Testing nine moments of two boson modes

The a are boson annihilation operators. Does any state have these means?
  (a) ⟨a₁²⟩ = −0.16, ⟨a₂²⟩ = 0.08, ⟨a₁†a₁⟩ = 1.04, ⟨a₂†a₂⟩ = 0.68, ⟨a₁²a₂²⟩ = 0, ⟨a₂†a₂³⟩ = 0, ⟨a₁†²a₁²⟩ = 0.64, ⟨a₂†²a₂²⟩ = 0.16, ⟨a₂†a₁²a₂⟩ = 0
  (b) ⟨a₁²⟩ = −0.1, ⟨a₂²⟩ = 0.3, ⟨a₁†a₁⟩ = 0.05, ⟨a₂†a₂⟩ = 1.7, ⟨a₁²a₂²⟩ = 0.6, ⟨a₂†a₂³⟩ = −0.3, ⟨a₁†²a₁²⟩ = 0, ⟨a₂†²a₂²⟩ = 1.4, ⟨a₂†a₁²a₂⟩ = −0.6
  (c) ⟨a₁²⟩ = 0.2, ⟨a₂²⟩ = 0.32, ⟨a₁†a₁⟩ = 0.2, ⟨a₂†a₂⟩ = 1.64, ⟨a₁²a₂²⟩ = −0.1, ⟨a₂†a₂³⟩ = 0.1, ⟨a₁†²a₁²⟩ = 0.1, ⟨a₂†²a₂²⟩ = 1.18, ⟨a₂†a₁²a₂⟩ = −0.1
  (d) ⟨a₁²⟩ = 0.2, ⟨a₂²⟩ = 0.2, ⟨a₁†a₁⟩ = 0.8, ⟨a₂†a₂⟩ = 0.9, ⟨a₁²a₂²⟩ = 0, ⟨a₂†a₂³⟩ = 0, ⟨a₁†²a₁²⟩ = 0.4, ⟨a₂†²a₂²⟩ = 0.4, ⟨a₂†a₁²a₂⟩ = 0

(a) For A = x₁ + x₂·a₁†² + x₃·a₂†a₂ + x₄·a₂² with real x, every state has ⟨A†A⟩ = xᵀMx ≥ 0. Here Mᵢⱼ is the real part of ⟨Oᵢ†Oⱼ⟩, for the operators O in A. The given means are real, so the adjoint of each operator has the same mean:
  M₁₁ = 1; M₁₂ = ⟨a₁²⟩; M₁₃ = ⟨a₂†a₂⟩; M₁₄ = ⟨a₂²⟩
  M₂₂ = 2 + 4⟨a₁†a₁⟩ + ⟨a₁†²a₁²⟩; M₂₃ = ⟨a₂†a₁²a₂⟩; M₂₄ = ⟨a₁²a₂²⟩
  M₃₃ = ⟨a₂†a₂⟩ + ⟨a₂†²a₂²⟩; M₃₄ = ⟨a₂†a₂³⟩
  M₄₄ = ⟨a₂†²a₂²⟩
With the given numbers, M = [[1, −0.16, 0.68, 0.08], [−0.16, 6.8, 0, 0], [0.68, 0, 0.84, 0], [0.08, 0, 0, 0.16]]. No principal 2 × 2 minor is negative. Completing squares,
  25xᵀMx = (x₁ + 2x₄)² + (1/21)(17x₁ + 21x₃)² + (2/85)(−2x₁ + 85x₂)² + (18107/1785)x₁².

No square has a negative coefficient, which proves nothing by itself. But the means are those of (1 + a₁† − 2a₂† + 3a₁†a₂† − 2a₁†² + a₂†²)|0⟩, of squared norm 25.

(b) With the given numbers, M = [[1, −0.1, 1.7, 0.3], [−0.1, 2.2, −0.6, 0.6], [1.7, −0.6, 3.1, −0.3], [0.3, 0.6, −0.3, 1.4]]. Completing squares,
  10xᵀMx = (1/10)(10x₁ − x₂ + 17x₃ + 3x₄)² + (1/210)(−43x₂ + 21x₃ − 81x₄)² + (1/5775)(275x₂ − 216x₄)² − (7211/275)x₄².

The squared forms are independent, so a negative coefficient makes xᵀMx negative for some x, and no state has these means. For example, A = 2 − a₂² − a₂†a₂ demands 4 − 4⟨a₂²⟩ − 3⟨a₂†a₂⟩ + 2⟨a₂†a₂³⟩ + 2⟨a₂†²a₂²⟩ ≥ 0, but 4 − 4·0.3 − 3·1.7 + 2·(−0.3) + 2·1.4 = −0.1.

(c) With the given numbers, M = [[1, 0.2, 1.64, 0.32], [0.2, 2.9, −0.1, −0.1], [1.64, −0.1, 2.82, 0.1], [0.32, −0.1, 0.1, 1.18]]. Completing squares,
  50xᵀMx = (2/25)(25x₁ + 5x₂ + 41x₃ + 8x₄)² + (1/4075)(−535x₂ + 163x₃ − 531x₄)² + (20/96659)(593x₂ − 635x₄)² − (58556/593)x₄².

No state has these means: A = 5 − a₂² − 3a₂†a₂ demands 25 − 10⟨a₂²⟩ − 21⟨a₂†a₂⟩ + 6⟨a₂†a₂³⟩ + 10⟨a₂†²a₂²⟩ ≥ 0, but 25 − 10·0.32 − 21·1.64 + 6·0.1 + 10·1.18 = −0.24.

(d) With the given numbers, M = [[1, 0.2, 0.9, 0.2], [0.2, 5.6, 0, 0], [0.9, 0, 1.3, 0], [0.2, 0, 0, 0.4]]. Completing squares,
  10xᵀMx = (x₁ + 2x₄)² + (1/13)(9x₁ + 13x₃)² + (1/117)(18x₁ + 13x₂)² + (491/9)x₂².

The means pass, and are those of (1 − a₂† + 2a₁†a₂† + a₁†² + a₂†²)|0⟩, of squared norm 10.